Intermediate Hamiltonians for a sum of inverse powers in two dimensions

In the continuum in two dimensions, H = −∇² + V(r) (ħ = 1, mass ½), with V(r) = −4/r + 6/r^(3/2). Bound the lowest level E with |m| = 1 and with |m| = 2, by splitting off a solvable Coulomb Hamiltonian H₀ and projecting the rest on N functions. Errors, in brackets, are relative to the binding energy.

Bounds are rounded outwards (lower ones down, upper ones up), and the Sturmians' κ and Z in the safe direction. Errors come from the printed numbers; those marked "under" are worst cases, rounded up.

Write H = H₀ + W with W > 0. By Cauchy–Schwarz, W ≥ Σ|i⟩(B⁻¹)ᵢⱼ⟨j| for any N functions, where Bᵢⱼ = ⟨i|1/W|j⟩. Bazley takes H₀'s lowest eigenstates, so the levels are bounded below by those of an N×N matrix, but capped at the first level of H₀ that is left out. Ritz's upper bound uses ⟨i|W|j⟩ in place of B⁻¹. Integrals and eigenvalues are enclosed in interval arithmetic, and errors are measured from the middle of a validated node count's interval. The tables give that matrix's lowest eigenvalue, the cap, and the resulting bounds.

For |m| = 1, −0.174699386 < E < −0.174699385, and the next level is between −0.1115381 and −0.1115380. The base potential −4/r leaves W = 6/r^(3/2). H₀'s levels begin −16/9, −0.64 and −16/49, and its first two reduced radial functions are r^(3/2) e^(−4r/3) and (1 − 8r/15)r^(3/2) e^(−4r/5). In the first, ⟨1/W⟩ = 315√6 √π/4096 ≈ 0.3338883, whose inverse 2.99501 replaces ⟨W⟩ = 4√6 √π/3 ≈ 5.78881. For N = 2, with normalized functions, B ≈ [[0.3338883, −0.2063366], [−0.2063366, 1.688271]] and B⁻¹ ≈ [[3.23970, 0.395949], [0.395949, 0.640714]].
N | matrix's lowest | cap | lower | Ritz | lower, next level
1 | 1.217 | −0.64 | −0.640 (266%) | 4.02 (2400%) | −0.640 (474%)
2 | −0.0997 | −16/49 | −0.327 (87%) | 0.003 (102%) | −0.327 (193%)
3 | −0.173955 | −16/81 | −0.198 (13%) | −0.1702 (2.6%) | −0.198 (78%)
4 | −0.1747475 | −16/121 | −0.174748 (0.028%) | −0.174643 (0.032%) | −0.133 (19%)
6 | −0.1747316 | −16/225 | −0.174732 (0.019%) | −0.174671 (0.016%) | −0.111581 (0.039%)
The cap sets the lower bound on E at N = 1, 2 and 3.

The deeper base −6.2/r, tuned for N = 6, has the levels −961/225, −1.5376 and −961/1225. In its lowest state, ⟨1/W⟩ ≈ 0.1228951, whose inverse 8.13702 replaces ⟨W⟩ ≈ 14.2020. For N = 2, with normalized functions, B ≈ [[0.122895, −0.0658752], [−0.0658752, 0.522448]] and B⁻¹ ≈ [[8.72685, 1.10036], [1.10036, 2.05281]].
N | matrix's lowest | cap | lower | Ritz | lower, next level
1 | 3.866 | −1.5376 | −1.54 (782%) | 10.0 (5820%) | −1.54 (1280%)
2 | 0.2288 | −961/1225 | −0.785 (349%) | 0.496 (384%) | −0.785 (604%)
3 | −0.1284 | −961/2025 | −0.475 (172%) | −0.100 (43%) | −0.475 (326%)
4 | −0.17224 | −961/3025 | −0.318 (82%) | −0.1699 (2.7%) | −0.318 (185%)
6 | −0.17470074 | −961/5625 | −0.1747008 (0.00081%) | −0.1746980 (0.00079%) | −0.171 (53%)
The cap sets the lower bound on E at N = 1, 2, 3 and 4.

Bound Coulomb states are not complete, but the Sturmians Sₙ, which are r^(3/2) e^(−κr) times Laguerre polynomials orthonormal in the weight 1/r, are. With a base −Z/r, they make H₀ + κ² diagonal, with entries 2κ(n + 1.5) − Z for n = 0, 1, …. Projecting W on Sₙ/r then proves E ≥ −κ² if that diagonal plus B⁻¹ is positive, and no omitted entry is negative. Any Z ≥ 4 keeps W positive, and Z is taken about as large as the omitted entries allow. The Ritz column uses its own κ, at which −κ² is its result, with a safety margin of 0.00002%. For N = 1, κ = 0.8 and Z = 4 give the entries −1.6 and 0, and B⁻¹ ≈ 4.56736 lifts the first to 3.0. For N = 2, κ = 0.572 and Z = 4 give the entries −2.284, −1.14 and 0.004. Then B ≈ [[0.258930, −0.0747466], [−0.0747466, 0.323662]], and the sum [[1.85391, 0.955610], [0.955610, 2.17033]] has determinant 3.1.
N | κ | Z | lower | Sturmian Ritz | time
1 | 0.8 | 4 | −0.640 (266%) | −0.090 (48%) | 20 ms
2 | 0.572 | 4 | −0.328 (88%) | −0.1648 (5.7%) | 20 ms
3 | 0.445 | 4 | −0.199 (14%) | −0.17456 (0.080%) | 40 ms
4 | 0.4179705565 | 4.59 | −0.1746993862 (under 7×10⁻⁷%) | −0.174699337 (0.000028%) | 0.3 s
From below, four Sturmians beat the best result with six bound states.

For |m| = 2, −0.136740274 < E < −0.136740272, and the next level is between −0.0922659 and −0.0922658. With the base −4/r, H₀'s levels begin −0.64, −16/49 and −16/81, and its first two reduced radial functions are r^(5/2) e^(−4r/5) and (1 − 8r/35)r^(5/2) e^(−4r/7). In the first, ⟨1/W⟩ = 15015√10 √π/65536 ≈ 1.284164, whose inverse 0.778717 replaces ⟨W⟩ = 0.21√10 √π ≈ 1.17705. For N = 2, with normalized functions, B ≈ [[1.284164, −0.7025838], [−0.7025838, 4.178468]] and B⁻¹ ≈ [[0.857612, 0.144202], [0.144202, 0.263569]].
N | matrix's lowest | cap | lower | Ritz | lower, next level
1 | 0.1387 | −16/49 | −0.327 (139%) | 0.538 (493%) | −0.327 (254%)
2 | −0.1239 | −16/81 | −0.198 (45%) | −0.101 (26%) | −0.198 (115%)
3 | −0.1367691 | −16/121 | −0.136770 (0.022%) | −0.13655 (0.14%) | −0.1323 (43%)
4 | −0.1367548 | −16/169 | −0.136755 (0.011%) | −0.136721 (0.014%) | −0.0947 (2.6%)
6 | −0.1367540 | −16/289 | −0.136754 (0.010%) | −0.136722 (0.013%) | −0.092281 (0.016%)
The cap sets the lower bound on E at N = 1 and 2.

The deeper base −6.2/r, tuned for N = 6, has the levels −1.5376, −961/1225 and −961/2025. In its lowest state, ⟨1/W⟩ ≈ 0.411044, whose inverse 2.43283 replaces ⟨W⟩ ≈ 3.36259. For N = 2, with normalized functions, B ≈ [[0.411044, −0.189362], [−0.189362, 1.13492]] and B⁻¹ ≈ [[2.63540, 0.439718], [0.439718, 0.954487]].
N | matrix's lowest | cap | lower | Ritz | lower, next level
1 | 0.895 | −961/1225 | −0.785 (474%) | 1.83 (1440%) | −0.785 (751%)
2 | −0.0053 | −961/2025 | −0.475 (247%) | 0.071 (152%) | −0.475 (415%)
3 | −0.1218 | −961/3025 | −0.318 (133%) | −0.112 (18%) | −0.318 (245%)
4 | −0.136165 | −961/4225 | −0.228 (67%) | −0.1355 (0.91%) | −0.228 (147%)
6 | −0.136740459 | −961/7225 | −0.13674046 (0.00014%) | −0.13674003 (0.00018%) | −0.1331 (44%)
The cap sets the lower bound on E at N = 1, 2, 3 and 4.

With Sturmians, the entries are 2κ(n + 2.5) − Z. For N = 1, κ = 0.572 and Z = 4 give the entries −1.14 and 0.004, and B⁻¹ ≈ 2.94252 lifts the first to 1.8. For N = 2, κ = 0.445 and Z = 4 give the entries −1.775, −0.885 and 0.005. Then B ≈ [[0.3853002, −0.08615575], [−0.08615575, 0.4430953]], and the sum [[0.938351, 0.527586], [0.527586, 1.47443]] has determinant 1.1.
N | κ | Z | lower | Sturmian Ritz | time
1 | 0.572 | 4 | −0.328 (140%) | −0.107 (22%) | 20 ms
2 | 0.445 | 4 | −0.199 (46%) | −0.1349 (1.3%) | 30 ms
3 | 0.369784109 | 4.06 | −0.136740288 (0.000011%) | −0.1367368 (0.0025%) | 0.2 s
From below, three Sturmians beat the best result with six bound states.